Temple and Schur bounds for Mn₄ as a butterfly

All 4 sites are Mn³⁺ (s = 2). H = Σ J Sᵢ·Sⱼ over 5 bonds (model values, cm⁻¹):
J = 24 on 1–4
J = 20 on 1–3, 2–3, 2–4
J = −8 on 1–2
Bound E(S), the lowest energy of total spin S, and find the ground state's spin.

Bounds are rounded outwards (lower ones down, upper ones up), and the squared elements w and the terms of Schur's sum are rounded up. Errors and differences come from the printed numbers.

With S(…) summing spins, H is H₀ = −8 S₁·S₂ + 20 S(1,2)·S(3,4) plus V = 4 S₁·S₄. If S(1,2) and S(3,4) have spins a and b, H₀ has Kambe's levels ε = −14 a(a+1) − 10 b(b+1) + 10 S(S+1) + 48. Also 4 S₁·S₄ ≥ −4×2×(2 + 1) = −24.

By Weyl, a sector's nth level is at least its nth ε − 24; ρ is this bound for n = 2. Its first Kambe state has ⟨H⟩ = η ≥ E, where each bond of V adds J × projection factors × the dot product of the groups it joins. V's squared elements w to other states follow from 6j symbols, and only nonzero ones are listed. Temple gives E ≥ η − Σw/(ρ − η) if η < ρ. The Schur complement gives E ≥ L if L < ρ and Σ w/(ε − 24 − L) ≤ η − L.

S = 0, 5 multiplets: (a, b) = (4, 4) at ε = −432, (3, 3) at −240, (2, 2) at −96, (1, 1) at 0, …
  η = −432 + 4×(1/2)×(1/2)×(−20) = −452, and ρ = −264.
  To (3, 3) at −240: w = 4²×9/7 < 20.572
  Temple: E ≥ −452 − 20.572/188 ≥ −452.1095.
  Schur: L = −452.1094 works, as 20.572/188.1094 ≤ 0.10937 ≤ 0.1094.

S = 1, 12 multiplets: (a, b) = (4, 4) at ε = −412, (4, 3) at −332, (3, 4) at −300, (3, 3) at −220, …
  η = −412 + 4×(1/2)×(1/2)×(−19) = −431, and ρ = −356.
  To (4, 3) at −332: w = 4²×5/16 = 5
  To (3, 4) at −300: w = 4²×5/16 = 5
  To (3, 3) at −220: w = 4²×135/112 < 19.29
  Temple: E ≥ −431 − 29.29/75 ≥ −431.391.
  Schur: L = −431.217 works, as 5/75.217 + 5/107.217 + 19.29/187.217 ≤ 0.0665 + 0.0467 + 0.1031 = 0.2163 ≤ 0.217.

Diagonalization certifies −452.102902 ≤ E(0) ≤ −452.102901. Errors from that upper end, relative to η − E ≈ −452 + 452.102901 = 0.102901, with Schur and Ritz keeping the lowest Kambe states exactly:
  Weyl: ≥ −456 (3787%)
  Temple: ≥ −452.1095 (6.4%)
  1 state: ≥ −452.1094 (6.3%), ≤ −452 (100%)
  2 states: ≥ −452.102907 (<0.01%), ≤ −452.102804 (0.094%)
Second-order perturbation theory, −452 − 20.572/192 ≈ −452.1071, is too low by 4.1% of η − E.

For other spins Weyl gives E(2) ≥ −396 from (4, 4), E(3) ≥ −336 from (4, 4), E(4) ≥ −256 from (4, 4), and no less for the rest. So S = 0 is lowest, by between −431.217 + 452.102901 = 20.885901 and −431 + 452.102902 = 21.102902 cm⁻¹.